Sharing the kinetic energy among the terms of the potential −0.5/r^(3/2) + r^(3/2)

In the continuum in three dimensions, H = −∇² + V(r) (ħ = 1, mass ½), with V(r) = −0.5/r^(3/2) + r^(3/2). Bound the lowest level E for ℓ = 1, ℓ = 3 and ℓ = 5 by splitting H into two one-term problems. Errors, in brackets, are relative to the kinetic energy.

Bounds are rounded outwards (lower ones down, upper ones up), and the scaled levels ε are rounded down. Errors come from the printed numbers.

Give each term a share x of T = −∇². The lowest level of a sum is at least the sum of the lowest levels, which by scaling are 0.0625ε/x³ for −0.5/r^(3/2) and x^(3/7) ε for r^(3/2). Each ε is the level for coefficients of unit size. It depends on λ, where the centrifugal term is (λ² − ¼)/r². Validated node counts bound ε from below. The best shares make ⟨T⟩ equal in the pieces' own ground states. Next, λ²/r² can have its own shares y, so that a piece's kinetic part is proportional to x(−d²/dr² − 1/(4r²)) + yλ²/r², and its own λ is λ√(y/x). The best y make the pieces agree on ⟨1/r²⟩ too. Moments are uncertified, as is a piece's slack, which is its energy in the true state minus its lowest level. Errors are measured from the middle of the true level's interval.

For ℓ = 1, λ = 1.5, and the true level has 3.964640 < E < 3.964641, ⟨T⟩ ≈ 1.95 and ⟨1/r²⟩ ≈ 0.548. With ε = −0.00265371 and 4.25082, equal shares give −0.001 + 3.158, or E ≥ 3.15 (42%), and ⟨T⟩ ≈ 0.00796 and 2.71. Shares 0.126 and 0.874 give −0.0829 + 4.0124, or E ≥ 3.929 (1.8%), with ⟨T⟩ ≈ 1.97 and 1.97, and ⟨1/r²⟩ ≈ 0.715 and 0.537. With both kinds of share:
term | x | y | own λ | ε | level | ⟨1/r²⟩ | share of slack
−0.5/r^(3/2) | 0.026 | 0.166 | 3.7902 | −0.0000209209 | −0.07439 | 0.547 | 95%
r^(3/2) | 0.974 | 0.834 | 1.3880 | 4.08322 | 4.03738 | 0.549 | 5%
This sums to E ≥ 3.9629 (0.089%), so y removes 95% of the error. The radial function r exp(−½(r/b)²) has ⟨H⟩ ≈ 2.5/b² − 0.345684/b^(3/2) + 1.91769b^(3/2). At b = 1.13 that is 1.95787 − 0.28778 + 2.30354, so E ≤ 3.9737 (0.46%). The radial function r exp(−½(r/b)^1.8) has ⟨H⟩ ≈ 1.974843/b² − 0.297079/b^(3/2) + 2.287436b^(3/2). At b = 1.01 that is 1.935931 − 0.292678 + 2.321833, so E ≤ 3.96509 (0.023%).

For ℓ = 3, λ = 3.5, and the true level has 6.955787 < E < 6.955788, ⟨T⟩ ≈ 3.11 and ⟨1/r²⟩ ≈ 0.201. With ε = −0.000032362 and 7.10007, equal shares give −0.00002 + 5.275, or E ≥ 5.27 (54%), and ⟨T⟩ ≈ 0.0000971 and 4.52. Shares 0.0374 and 0.9626 give −0.03866 + 6.98503, or E ≥ 6.9463 (0.31%), with ⟨T⟩ ≈ 3.10 and 3.11, and ⟨1/r²⟩ ≈ 0.230 and 0.200. With both kinds of share:
term | x | y | own λ | ε | level | ⟨1/r²⟩
−0.5/r^(3/2) | 0.0062 | 0.0428 | 9.1959 | −0.000000139187 | −0.036501 | 0.201
r^(3/2) | 0.9938 | 0.9572 | 3.4349 | 7.01079 | 6.992128 | 0.201
This sums to E ≥ 6.95562 (0.0054%), so y removes 98% of the error. The radial function r³ exp(−½(r/b)^1.8) has ⟨H⟩ ≈ 3.354407/b² − 0.154709/b^(3/2) + 3.772089b^(3/2). At b = 1.04 that is 3.101338 − 0.145870 + 4.000663, so E ≤ 6.95614 (0.011%).

For ℓ = 5, λ = 5.5, and the true level has 9.6668446 < E < 9.6668447, ⟨T⟩ ≈ 4.23 and ⟨1/r²⟩ ≈ 0.120. With ε = −0.00000262734 and 9.76623, equal shares give −1×10⁻⁶ + 7.256, or E ≥ 7.25 (57%), and ⟨T⟩ ≈ 7.88×10⁻⁶ and 6.22. Shares 0.0185 and 0.9815 give −0.02593 + 9.68838, or E ≥ 9.6624 (0.11%), with ⟨T⟩ ≈ 4.21 and 4.23, and ⟨1/r²⟩ ≈ 0.131 and 0.119. With both kinds of share:
term | x | y | own λ | ε | level | ⟨1/r²⟩
−0.5/r^(3/2) | 0.0029 | 0.0202 | 14.516 | −0.00000000976165 | −0.02501550 | 0.120
r^(3/2) | 0.9971 | 0.9798 | 5.4521 | 9.70388 | 9.69180946 | 0.120
This sums to E ≥ 9.666793 (0.0012%), so y removes 99% of the error. The radial function r⁵ exp(−½(r/b)^1.9) has ⟨H⟩ ≈ 5.56073/b² − 0.122323/b^(3/2) + 4.509857b^(3/2). At b = 1.15 that is 4.204711 − 0.099189 + 5.561725, so E ≤ 9.66725 (0.0096%).